A static Holstein distortion of the extended Hubbard model on a chain with triangles, pentagons and eight sites per cell at n = 1

Spin-½ electrons move on an infinite one-dimensional lattice with sites A, B, C, D, E, F, G and L in each cell. Each cell's bonds, with the far end's cell offset in brackets, are of four types:
  α: A–C, B–C, E–G, F–G
  β: B–E, F–A(1)
  γ: C–D, C–L, G–L, G–D(1)
  δ: D–L, L–D(1)
Coordination numbers are 2 for A, B, E and F, and 4 for C, D, G and L.

  H = Σ_bonds [−t T_ij + V q_i q_j] + Σ_sites (U/2) q_i²,

with T_ij = Σ_σ (c†_iσ c_jσ + h.c.) and q_i = n_i − 1. Here t = 1, V = 1.5 and U = 1. There is n = 1 electron per site, and e is the ground-state energy per site. A static distortion adds u n_i to H on A and B, and subtracts it on E and F, at an elastic cost Ku² per site, with |u| ≤ 4. For which K does the minimum of Φ = e(u) + Ku² provably lie at u ≠ 0, and where?

Bounds on e, Φ and |u| are rounded outwards (lower ones down, upper ones up), and the limits on K down. Gaps come from the printed numbers.

Lower bounds come from Anderson's argument. In a symmetry-averaged state equivalent terms have equal means, so one cell of H − μ Σ q_i has the same mean as any cluster operator h with the same total coefficient for each type of term. That mean is at least the lowest level of h over all particle numbers, or the sum of these if several clusters share h. The equivalent sites are A ~ B ~ E ~ F, C ~ G and D ~ L. At u ≠ 0 only the symmetries that keep the distortion count, so some types split. The coefficients are optimized on the sites B0 C0 E0 G0 L0 (I) and C0 D0 G0 L0 D1 (II), and then on B0 C0 D0 E0 G0 L0 D1, there with T_ij and S_i·S_j allowed on further pairs (S_i the spin at i), in 1 s a point. Sites are named by position, so B1 is site B of cell 1. Upper bounds are from matrix-product states of bond dimension up to 56. The gap between the two is given relative to the energy 1.726 that the undistorted trial state gains over uncorrelated sites, filled at random so as to minimize just the on-site terms. At u = 0 these have energy 0.

At u = 0, with sites numbered from 1 as listed, the coefficients on five sites, at μ = −0.34, round to
  h on I = −4(T_12 + T_34)/2 − 2 T_13 − 2.44(T_25 + T_45)/2 + 2(q_1² + q_3²)/2 + 0.79(q_2² + q_4²)/2 − 0.31 q_5² + 6(q_1 q_2 + q_3 q_4)/2 + 3 q_1 q_3 + 2.32(q_2 q_5 + q_4 q_5)/2 + 1.36(q_1 + q_3)/2 + 0.65(q_2 + q_4)/2 + 0.27 q_5.
  h on II = −0.07(T_12 + T_35)/2 − 1.49(T_14 + T_34)/2 − 2(T_24 + T_45)/2 + 0.21(q_1² + q_3²)/2 + 0.48(q_2² + q_5²)/2 + 0.83 q_4² + 1.33(q_1 q_2 + q_3 q_5)/2 + 2.35(q_1 q_4 + q_3 q_4)/2 + 3(q_2 q_4 + q_4 q_5)/2 + 0.03(q_1 + q_3)/2 + 0.13(q_2 + q_5)/2 + 0.28 q_4.
With 0, 1, 2, … electrons the lowest levels are about 11.52, 2.32, −4.92, −8.85, −12.291, −12.291, −12.289, −7.77, −2.58, 5.68, 16.08 on I; 7.76, 1.15, −3.90, −3.90, −3.979, −3.984, −3.985, −3.92, −3.987, 1.54, 8.64 on II. The proved minima give e ≥ [−12.2911 − 3.9872]/8 ≥ −2.035.

At u = 2, the coefficients on five sites, at μ = −0.42, round to
  h on I = −2 T_12 − 2 T_13 − 0.29 T_25 − 2 T_34 − 1.36 T_45 + q_1² + 0.55 q_2² − 0.25 q_5² + q_3² + 0.04 q_4² + 3 q_1 q_2 + 3 q_1 q_3 + 0.4 q_2 q_5 + 3 q_3 q_4 + 0.68 q_4 q_5 + 4.84 q_1 − 3.16 q_3 + 1.98 q_2 + 0.78 q_5 − 0.26 q_4.
  h on II = −0.59 T_12 − 1.12 T_14 − T_24 − 0.76 T_34 + 0.12 T_35 − T_45 − 0.05 q_1² + 0.34 q_2² + 0.38 q_4² + 0.53 q_5² + 0.46 q_3² + 1.12 q_1 q_2 + 1.48 q_1 q_4 + 1.5 q_2 q_4 + 1.37 q_3 q_4 + 0.95 q_3 q_5 + 1.5 q_4 q_5 − 1.56 q_1 − 0.93 q_2 + 0.2 q_4 + 0.79 q_5 + 0.68 q_3.
The levels are about 8.24, −2.95, −11.99, −14.41, −15.587, −15.591, −15.595, −11.49, −6.99, 3.72, 16.60 on I; 10.40, 3.20, −3.00, −4.48, −5.681, −5.688, −5.703, −5.662, −4.79, 1.52, 8.76 on II. The proved minima give e ≥ [−15.5951 − 5.7032]/8 ≥ −2.663. A separate certificate, not shown, has less rounded coefficients, and its own minima over all particle numbers give −2.660.

The table's other lower bounds, including all those on 7 sites, come from separate certificates that are not shown. Unless stated otherwise, what follows uses the better lower bound in each row.
u | lower bound, 5 sites | lower bound, 7 sites | upper bound | gap
0 | −2.035 | −1.961 | −1.726 | 14%
0.25 | −2.056 | −1.983 | – | –
0.5 | −2.109 | −2.039 | −1.877 | 9.4%
1 | −2.266 | −2.204 | −2.078 | 7.3%
1.5 | −2.455 | −2.400 | −2.294 | 6.1%
2 | −2.660 | −2.611 | −2.517 | 5.4%
2.5 | −2.875 | −2.831 | −2.746 | 4.9%
3 | −3.097 | −3.057 | −2.979 | 4.5%
4 | −3.553 | −3.521 | – | –

The lattice distorts if some trial state has Φ below the lower bound at u = 0:
  u = 0.5: −1.877 is too high
  u = 1: (−1.961 + 2.078)/1² proves it for K < 0.117
  u = 1.5: (−1.961 + 2.294)/1.5² proves it for K < 0.148
  u = 2: (−1.961 + 2.517)/2² proves it for K < 0.139
  u = 2.5: (−1.961 + 2.746)/2.5² proves it for K < 0.125
  u = 3: (−1.961 + 2.979)/3² proves it for K < 0.113
So u ≠ 0 for every K < 0.148. The bound from five sites would reach K < 0.120. If the trial energy at u = 0 were exact, the limit would be 0.604.

A symmetry reverses u, and e is concave in u since H is linear in it. So between grid points e lies above the chords of the lower bounds. At K = 0.12 the best trial state has Φ ≤ −2.517 + 0.12 × 2² ≤ −2.037.
range of u | slope of the chord | Φ is at least | verdict
0 to 0.25 | −0.088 | −1.976 | excluded
0.25 to 0.5 | −0.224 | −2.009 | excluded
0.5 to 1 | −0.33 | −2.084 | possible
1 to 1.5 | −0.392 | −2.130 | possible
1.5 to 2 | −0.422 | −2.139 | possible
2 to 2.5 | −0.44 | −2.131 | possible
2.5 to 3 | −0.452 | −2.081 | possible
3 to 4 | −0.464 | −1.977 | excluded
Solving for the crossings, and rounding outwards, leaves 0.64 ≤ |u| ≤ 2.75.

At K = 0.081, u = 3 gives Φ ≤ −2.250, which leaves 1.69 ≤ |u| ≤ 3.86. At K = 0.2, u = 1 gives Φ ≤ −1.878, which leaves |u| ≤ 1.81. At K = 0.7, u = 0 gives Φ ≤ −1.726, which leaves |u| ≤ 0.76.